Four particles on a line with contact forces, of masses 1, 1, 1 and ∞

In the 1D continuum (ħ = 1), four particles with masses 1, 1, 1 and ∞ have
H = p₁²/2 + p₂²/2 + p₃²/2 − 2δ(x₁₂) − 2δ(x₁₃) − δ(x₁₄) − 2δ(x₂₃) − δ(x₂₄) − δ(x₃₄).
E is the bottom of the spectrum, with particle 4 fixed, with no exchange symmetry imposed. Here xᵢⱼ = xᵢ − xⱼ.

Final and intermediate bounds are rounded outwards (lower ones down, upper ones up). Percentage gaps come from the printed bounds.

1. Pairs. If the momentum k is conjugate to a separation x, the lowest level of ak² − gδ(x) is −g²/(4a). A sum of such terms is at least the sum of their minima, and repulsions can be dropped. If each particle splits its kinetic energy equally among its pairs, they get a = 1/3, 1/3, 1/6, 1/3, 1/6, 1/6, and E ≥ −(3·4/(1/3) + 3/(1/6))/4 = −13.5.

2. Local energy. The kinks of ψ = exp(−(|x₁₂| + |x₁₃| + |x₁₄| + |x₂₃| + |x₂₄| + |x₃₄|)) cancel every δ. With the particles in a given order, ψ decays along each gap at a rate that sums the coefficients across it. Let Q = Σ (change of rate at a particle)²/(its mass). With rates in units of 1, Hψ/ψ = −(1/2)Q. Up to symmetry the orders are
1234: rates 3, 4, 3; Q = 3² + 1² + 1² = 11
1243: rates 3, 4, 3; Q = 3² + 1² + 3² = 19
By Barta's inequality the worst order, 1243, gives E ≥ −(1/2)·19 = −9.5.

3. The same ψ as a trial state. An order's weight is its relative multiplicity (1 unless marked) over the product of its rates:
Σ weights = 1/36 + 1/36 = 1/18 ≤ 0.055556,
Σ weights·Q = 11/36 + 19/36 = 5/6 ≥ 0.83333,
so E ≤ −(1/2)·0.83333/0.055556 ≤ −7.499.

Result: −9.5 ≤ E ≤ −7.499. Relative to the trial state's total binding, 7.499, the gaps are 80.0% (equal shares) and 26.7% (local energy). Orders equivalent to 1243 hold 50.0% of ψ².

The same argument bounds each pair of fragments. Their largest Q add up to one of these values, each shown for one split:
234 and 1: 2² + 2² = 8
34 and 12: 1² + 1² + 1² = 3
So the break-up threshold is at least −(1/2)·8 = −4, and the cluster is bound by at least 3.499.

Second case. Four particles with masses 1, 1, 1 and ∞ have
H = p₁²/2 + p₂²/2 + p₃²/2 − δ(x₁₂) − 6δ(x₁₃) − 2δ(x₁₄) − 6δ(x₂₃) − 2δ(x₂₄) + δ(x₃₄).

1. Pairs. If each particle splits its kinetic energy equally among its attractive pairs, they get a = 1/3, 5/12, 1/6, 5/12, 1/6, and E ≥ −(1/(1/3) + 2·36/(5/12) + 2·4/(1/6))/4 = −55.95.

2. Local energy. The kinks of ψ = exp(−(1/2)(|x₁₂| + 6|x₁₃| + 4|x₁₄| + 6|x₂₃| + 4|x₂₄| − 2|x₃₄|)) cancel every δ. With rates in units of 1/2, Hψ/ψ = −(1/8)Q. Up to symmetry the orders are
1234: rates 11, 20, 6; Q = 11² + 9² + 14² = 398
1243: rates 11, 20, 10; Q = 11² + 9² + 10² = 302
1324: rates 11, 9, 6; Q = 11² + 2² + 3² = 134
1342: rates 11, 9, 11; Q = 11² + 2² + 11² = 246
1423: rates 11, 9, 10; Q = 11² + 1² + 10² = 222
3124: rates 10, 9, 6; Q = 10² + 1² + 3² = 110
By Barta's inequality the worst order, 1234, gives E ≥ −(1/8)·398 = −49.75.

3. The same ψ as a trial state.
Σ weights = 1/1320 + 1/2200 + 1/594 + 1/1089 + 1/990 + 1/540 ≤ 0.0066759,
Σ weights·Q = 398/1320 + 302/2200 + 134/594 + 246/1089 + 222/990 + 110/540 ≥ 1.3182,
so E ≤ −(1/8)·1.3182/0.0066759 ≤ −24.68.

Result: −49.75 ≤ E ≤ −24.68. Relative to the trial state's total binding, 24.68, the gaps are 127% (equal shares) and 102% (local energy). Orders equivalent to 1234 hold 11.3% of ψ², and those equivalent to 3124, with the largest weight, hold 27.7%.

The same argument bounds each pair of fragments. Their largest Q (0 for one without attraction) add up to one of these values, each shown for one split:
234 and 1: 10² + 8² = 164
124 and 3: 5² + 5² = 50
123 and 4: 7² + 5² + 12² = 218
34 and 12: 1² + 1² = 2
24 and 13: 4² + 6² + 6² = 88
So the break-up threshold is at least −(1/8)·218 = −27.25, which is too low for −24.68 to prove binding.

Third case. Four particles with masses 1, 1, 1 and ∞ have
H = p₁²/2 + p₂²/2 + p₃²/2 − 6δ(x₁₂) − 2δ(x₁₃) − 6δ(x₁₄) − 2δ(x₂₃) − 6δ(x₂₄) + δ(x₃₄).

1. Pairs. If each particle splits its kinetic energy equally among its attractive pairs, they get a = 1/3, 5/12, 1/6, 5/12, 1/6, and E ≥ −(36/(1/3) + 2·4/(5/12) + 2·36/(1/6))/4 = −139.8.

2. Local energy. The kinks of ψ = exp(−(3|x₁₂| + |x₁₃| + 6|x₁₄| + |x₂₃| + 6|x₂₄| − |x₃₄|)) cancel every δ. With rates in units of 1, Hψ/ψ = −(1/2)Q. Up to symmetry the orders are
1234: rates 10, 14, 11; Q = 10² + 4² + 3² = 125
1243: rates 10, 14, 1; Q = 10² + 4² + 1² = 117
1324: rates 10, 9, 11; Q = 10² + 1² + 2² = 105
1342: rates 10, 9, 10; Q = 10² + 1² + 10² = 201
1423: rates 10, 9, 1; Q = 10² + 8² + 1² = 165
3124: rates 1, 9, 11; Q = 1² + 8² + 2² = 69
By Barta's inequality the worst order, 1342, gives E ≥ −(1/2)·201 = −100.5.

3. The same ψ as a trial state.
Σ weights = 1/1540 + 1/140 + 1/990 + 1/900 + 1/90 + 1/99 = 719/23100 ≤ 0.031126,
Σ weights·Q = 125/1540 + 117/140 + 105/990 + 201/900 + 165/90 + 69/99 ≥ 3.7765,
so E ≤ −(1/2)·3.7765/0.031126 ≤ −60.66.

Result: −100.5 ≤ E ≤ −60.66. Relative to the trial state's total binding, 60.66, the gaps are 130% (equal shares) and 65.7% (local energy). Orders equivalent to 1342 hold 3.6% of ψ², and those equivalent to 1423, with the largest weight, hold 35.7%.

The same argument bounds each pair of fragments. Their largest Q (0 for one without attraction) add up to one of these values, each shown for one split:
234 and 1: 7² + 2² = 53
124 and 3: 9² + 9² = 162
123 and 4: 4² + 4² = 32
34 and 12: 3² + 3² = 18
24 and 13: 6² + 1² + 1² = 38
So the break-up threshold is at least −(1/2)·162 = −81, which is too low for −60.66 to prove binding.